Certified bond orders and spin correlations of a C₁₂H₁₂ hydrocarbon with one square in the Hubbard model

The molecule is C₁₂H₁₂, with the SMILES C=CC=C(C=C)C(=C)C1=CC=C1. Its 12 carbons, numbered in that order, have one π orbital each, and the 12 bonds are 1–2–3–4–5–6, 7–8, 9–10–11–12, 4–7, 7–9 and 9–12. The Hamiltonian is H = −Σ tᵢⱼhᵢⱼ + U Σ nᵢ↑nᵢ↓, where hᵢⱼ = Σσ (c†ᵢσ cⱼσ + h.c.) hops along a bond. The hopping tᵢⱼ is 1.1 on 1–2, 3–4, 5–6 and 7–8, 0.9 on 2–3, 4–5, 4–7 and 7–9, and 1 on the other bonds, with U = 2.

Consider the lowest state of this finite lattice model with 12 π electrons and total spin S = Sᶻ = 0, or the equal mixture if there are several. We bound its expectation values of 12 local operators X, such as h₅₆, n₁₀↑n₁₀↓ and S₅·S₆. A bond's order is ⟨hᵢⱼ⟩/2.

Bounds are rounded outwards (lower ones down, upper ones up, after a tiny safety margin that can shift even round values). Ratios and percentages come from the printed numbers.

The Hückel levels are ±2.261, ±1.894, ±1.345, ±1.143, ±0.514 and 0 (twice), so 12 free electrons leave an open shell, with two in the two orbitals at 0. A Lanczos vector of spin 0 over 853,776 determinants shows that the lowest singlet has ⟨H⟩ ≤ −9.7484, against −8.9450 for the best determinant found, a correlation energy of 0.8034. So that singlet's ⟨X⟩ lies between the least and greatest values over all moments that obey its ceiling on ⟨H⟩, make ⟨A†B⟩ a positive semidefinite matrix, and have ⟨A†Z⟩ = 0 for Z = Σnᵢ − 12 and the total Sᶻ and S⁺. They are also invariant under spin rotations, particle–hole conjugation and the symmetry (10↔12). A and B run over 1, cᵢσ, nᵢ, nᵢ↑nᵢ↓, cᵢ↑cᵢ↓ and the spins Sᵢ and the families below, together with adjoints, spin-rotated images and i ↔ j.

level | added | moments | ⟨H⟩ ≥ | room under the ceiling | room/correlation energy | seconds for all X
1 | nᵢ↓cᵢ↑ on the 12 atoms | 346 | −10.3484 | 0.6000 | 75% | 3.3
2 | Sᶻᵢcⱼ↑ + S⁻ᵢcⱼ↓ on the 12 bonds | 613 | −9.9407 | 0.1923 | 24% | 10
3 | Sᶻᵢcₖ↑ + S⁻ᵢcₖ↓ on the 13 pairs i, k two bonds apart; nᵢcⱼ↑ on the 12 bonds; c†ᵢσ cⱼσ′ and cᵢσ cⱼσ′ on the 12 bonds | 1960 | −9.8230 | 0.0746 | 9.3% | 150
4 | stationarity conditions, ⟨[H, A†B]⟩ = 0, true of any eigenstate, for A and B of the form cᵢ↑ or nᵢ↓cᵢ↑ | 2025 | −9.8205 | 0.0721 | 9.0% | 160

Each end of each interval on ⟨X⟩ has its own verified certificate.

X | level 1 | level 2 | level 3 | level 4 | symmetry-averaged trial state
h₁₂ | [0.53, 2.00] | [1.13, 1.94] | [1.368, 1.870] | [1.500, 1.748] | 1.691
h₂₃ | [−0.19, 1.71] | [0.23, 1.35] | [0.419, 1.127] | [0.590, 0.951] | 0.746
h₃₄ | [0.29, 1.93] | [0.93, 1.80] | [1.201, 1.719] | [1.314, 1.614] | 1.525
h₄₅ | [−0.23, 1.62] | [0.17, 1.26] | [0.364, 1.041] | [0.539, 0.873] | 0.684
h₄₇ | [−0.26, 1.53] | [0.16, 1.20] | [0.353, 1.005] | [0.503, 0.844] | 0.645
h₅₆ | [0.58, 2.01] | [1.16, 1.95] | [1.409, 1.887] | [1.544, 1.759] | 1.712
h₅₆ − h₄₇ | [−0.36, 2.04] | [0.29, 1.61] | [0.601, 1.399] | [0.820, 1.211] | 1.067
n₇↑n₇↓ | [0.04, 0.39] | [0.097, 0.268] | [0.127, 0.235] | [0.164, 0.205] | 0.181
n₁₀↑n₁₀↓ | [0.03, 0.26] | [0.063, 0.175] | [0.086, 0.155] | [0.103, 0.144] | 0.116
S₄·S₇ | [−0.66, 0.66] | [−0.32, 0.10] | [−0.193, 0.033] | [−0.176, 0.027] | −0.061
S₅·S₆ | [−0.72, 0.72] | [−0.61, −0.25] | [−0.556, −0.342] | [−0.483, −0.396] | −0.462
S₁₀·S₁₂ | [−0.70, 0.70] | [−0.47, 0.66] | [0.072, 0.174] | [0.076, 0.159] | 0.143

Level 2 proves that bond 5–6 has a higher order than 4–7. Level 3 proves that the spins on atoms 10 and 12 are ferromagnetically correlated. Subtracting level 4's intervals of h₅₆ and h₄₇ would give [0.700, 1.256], 1.42 times as wide as bounding the difference itself. Stationarity narrows the intervals by 10% for S₄·S₇ up to 62% for n₇↑n₇↓.

A worse trial state raises the ceiling. At level 3 the interval for h₄₇ then grows like this:

ceiling raised by | room | interval | width/√room
0 | 0.0746 | [0.353, 1.005] | 2.4
0.07 | 0.1446 | [0.222, 1.125] | 2.4
0.2 | 0.2746 | [0.045, 1.279] | 2.4
1 | 1.0746 | [−0.594, 1.737] | 2.2

From the first row to the third, the width goes as the room to the power 0.49, near the ½ expected if the least energy at fixed ⟨X⟩ is quadratic in ⟨X⟩.